Weighted clusters for the spin-1 XXZ model on a bond-depleted honeycomb lattice, J = (1, 1, 1, 1), Δ = −0.25

Spins 1 sit on an infinite honeycomb lattice with 1/5 of its bonds removed. Its 2D cell has ten sites (A1 to A4, B1 to B4, C1, C2), and B4(0,−1) is B4 shifted by (0,−1) cells. Each cell's twelve bonds form four symmetry classes:
class 1, J₁ = 1: B1–B4, B2–B3 (making dimers)
class 2, J₂ = 1: A1–B1, A2–B2, A3–B4(0,−1), A4–B3(1,−1) (making dimers)
class 3, J₃ = 1: A1–C2, A2–C1, A3–C1, A4–C2 (making three-site paths)
class 4, J₄ = 1: A1–A2, A3–A4 (making dimers)
H = Σ J (SˣᵢSˣⱼ + SʸᵢSʸⱼ + Δ SᶻᵢSᶻⱼ) counts each bond once, with Δ = −0.25 and ħ = 1. Bound the ground-state energy per site, e.

Bounds are rounded outwards (lower ones down, upper ones up), and the levels in the term-by-term sum down. Unless stated otherwise, gaps and percentages come from the printed numbers.

Let t₁, t₂, t₃, t₄ be the means of ⟨SˣSˣ + SʸSʸ⟩ over each class and z₁, z₂, z₃, z₄ those of ⟨SᶻSᶻ⟩ over each class. Then e = 0.2 t₁ + 0.4 t₂ + 0.4 t₃ + 0.2 t₄ − 0.05 z₁ − 0.1 z₂ − 0.1 z₃ − 0.05 z₄. One bond splits by its total Sᶻ, with levels 0.125 ± √2.015625, 0.25, −1, 1, −0.25. Term by term, e ≥ −(6/5) × 1.2948 > −1.5538.

Any state bounds e from above. These repeat a unit along the given cell vectors, perhaps with commuting or disjoint gates on top, so that interval arithmetic can evaluate them on the infinite lattice.
optimized unit | repeated by | e ≤
ten unentangled spins | (1,0) (0,1) | −1.2 + 10⁻⁶
ten spins with 12 commuting gates exp(−iθSᶻSᶻ), one a bond, in local axes | (1,0) (0,1) | −1.2421
one 10-site cluster | (1,0) (0,1) | −1.2467
two 10-site clusters joined by four 3-site gates | (1,0) (1,−2) | −1.2586

For Anderson's cluster bound, spread one cell's total couplings, 2 for t₁, 4 for t₂, 4 for t₃, 2 for t₄, −0.5 for z₁, −1 for z₂, −1 for z₃ and −0.5 for z₄, over the matching terms in a cluster, to make an operator W. Averaged over its symmetry copies, ⟨W⟩ = 10e in the ground state, so e ≥ λ/10 for its lowest eigenvalue λ. The weights can be tuned, and other terms added with weights that cancel over equivalent places, since neither changes that average. These are four of 26 clusters tried with tuned weights, each the best trade-off of bound and simplicity in its size range, except III, picked as a weaker contrast:
I, A1 with its three neighbours and two further sites: A1, B1, A2, C2, B4, A4
II, B1 with its two neighbours and four further sites: B1, A1, B4, A2, C2, A3(0,1), A4
III, A1 with its three neighbours and three further sites: A1, B1, A2, C2, B2, A4, B3
IV, A1 with its three neighbours and five further sites: A1, B1, A2, C2, B4, B2, A4, C1, A3(0,1)

The table has certified lower bounds on e, with the number of free weights in brackets. The gap is from a row's best bound to the best trial state's energy, relative to that energy's magnitude, 1.2586.
cluster | sites | bonds by class | equal weights | tuned weights | added one- and two-site terms | added three-site terms | gap | seconds
I | 6 | 1+1+2+1 | −1.3138 | −1.3039 (2) | −1.3024 (6) | −1.3024 (8) | 3.5% | 0.5
II | 7 | 1+2+2+1 | −1.3144 | −1.2965 (4) | −1.2952 (13) | −1.2952 (29) | 2.9% | 2
III | 7 | 1+2+2+1 | −1.3144 | −1.3054 (4) | −1.2997 (13) | −1.2997 (29) | 3.3% | 2
IV | 9 | 1+3+3+1 | −1.2987 | −1.2844 (8) | −1.2818 (36) | not run | 1.8% | 36
On IV, tuned weights close 36% of the gap from −1.2987 and added one- and two-site terms 6.5%.

Number the sites of IV from 1 to 9. Each row's terms share its weight evenly.
for | terms | equal weight | mean in a ground state of that W | tuned weight
t₁ | 2–5 | 2 | −1.152 | 2
t₂ | 1–2 | 4/3 | −1.031 | 3.2
t₂ | 3–6 | 4/3 | −1.129 | 0.2
t₂ | 5–9 | 4/3 | −1.178 | 0.6
t₃ | 1–4 | 4/3 | −1.045 | 2.8
t₃ | 3–8 | 4/3 | −1.129 | 0.5
t₃ | 4–7 | 4/3 | −1.213 | 0.7
t₄ | 1–3 | 2 | −1.078 | 2
z₁ | 2–5 | −0.5 | −0.180 | −0.5
z₂ | 1–2 | −1/3 | −0.090 | −1.2
z₂ | 3–6 | −1/3 | −0.138 | 0.4
z₂ | 5–9 | −1/3 | −0.195 | −0.2
z₃ | 1–4 | −1/3 | −0.097 | −1
z₃ | 3–8 | −1/3 | −0.138 | 0.1
z₃ | 4–7 | −1/3 | −0.229 | −0.1
z₄ | 1–3 | −0.5 | −0.113 | −0.5
Equal weights let t₃ be −1.213 on 4–7 but −1.045 on the equivalent 1–4. Tuning gives these two terms the weights 0.70 and 2.8, and both means become −1.108 in a mixture of the tuned W's lowest states. For total Sᶻ = 0, 1, 2, 3, 4, W's lowest levels are −12.8438, −12.8055, −12.6733, −12.4081, −11.9519, and no other sector goes below the least of them. With these rounded weights, interval Cholesky factorization proves W ≥ −12.8439, so e ≥ −1.2844.

That optimum still tells apart operators that the lattice makes equivalent. Added terms equalize the sets (a), (b) and (c) in turn, each the best of up to four tried, using six of the 28 further free weights.
set | added terms | mean just before its turn | weight
(a) | SˣSˣ + SʸSʸ on 1–8 | 0.983 | −0.4
(a) | SˣSˣ + SʸSʸ on 3–4 | 1.020 | 0.25
(a) | SˣSˣ + SʸSʸ on 7–8 | 1.044 | 0.15
(b) | (Sᶻ₁)² | 0.480 | 0.25
(b) | (Sᶻ₃)² | 0.488 | 0.05
(b) | (Sᶻ₇)² | 0.435 | −0.22
(b) | (Sᶻ₉)² | 0.441 | −0.08
(c) | Sᶻ₁Sᶻ₆ | −0.014 | 0.29
(c) | Sᶻ₂Sᶻ₃ | −0.044 | −0.29
The 16 earlier weights are now 2, 3.31, 0.07, 0.62, 2.75, −0.01, 1.26, 2, −0.5, −1.06, 0.29, −0.23, −0.58, 0.34, −0.76, −0.5. With this rounding, W ≥ −12.8252, so e ≥ −1.2826, a gain of 0.0018. With unrounded weights, the three steps bring 43%, 33% and 24% of the gain. The table's −1.2818 comes from a separate certificate, with all 36 free weights tuned to seven decimals.

The best lower bound is the table's entry for IV with added one- and two-site terms, whose certificate isn't printed. So −1.2818 ≤ e ≤ −1.2586, which is 0.0586 to 0.0818 below the unentangled state's −1.2. Quantum Monte Carlo on 960 sites at temperature 1/20 gives an uncertified −1.2618 ± 0.0004, 86% of the way from the lower bound to the upper.
uncertified mean | optimum of cluster IV | best trial state | difference × coefficient in e
t₁ | −1.1343 | −1.1088 | 0.0051
t₂ | −1.0897 | −1.0667 | 0.0092
t₃ | −1.1072 | −1.0834 | 0.0095
t₄ | −1.0629 | −1.0463 | 0.0033
z₁ | −0.1537 | −0.1396 | −0.0007
z₂ | −0.1159 | −0.1045 | −0.0011
z₃ | −0.1244 | −0.1077 | −0.0017
z₄ | −0.0943 | −0.0834 | −0.0005
The last column adds up to 0.0231, which differs from cluster IV's gap of 0.0232 owing to rounding.

Retuning cluster II, without added terms, at other values of Δ gives these bounds, beside some of its uncertified means:
Δ | e ≥ | z₁ | z₂ | z₃ | z₄
−0.85 | −1.2151 | −0.09 | −0.09 | −0.09 | −0.09
−0.65 | −1.2386 | −0.11 | −0.11 | −0.11 | −0.10
−0.45 | −1.2657 | −0.13 | −0.12 | −0.12 | −0.11
−0.05 | −1.3310 | −0.18 | −0.15 | −0.15 | −0.13
0.15 | −1.3696 | −0.21 | −0.17 | −0.17 | −0.14
0.55 | −1.4625 | −0.28 | −0.22 | −0.23 | −0.16
Used as a trial state at another Δ, the original ground state has energy e + (0.2 z₁ + 0.4 z₂ + 0.4 z₃ + 0.2 z₄)(Δ + 0.25), which can't be below that row's bound. Since e ≤ −1.2586, Δ = 0.55 gives 0.2 z₁ + 0.4 z₂ + 0.4 z₃ + 0.2 z₄ ≥ (−1.4625 + 1.2586)/0.8 ≥ −0.255 and Δ = −0.85 gives 0.2 z₁ + 0.4 z₂ + 0.4 z₃ + 0.2 z₄ ≤ (−1.2151 + 1.2586)/(−0.6) ≤ −0.072.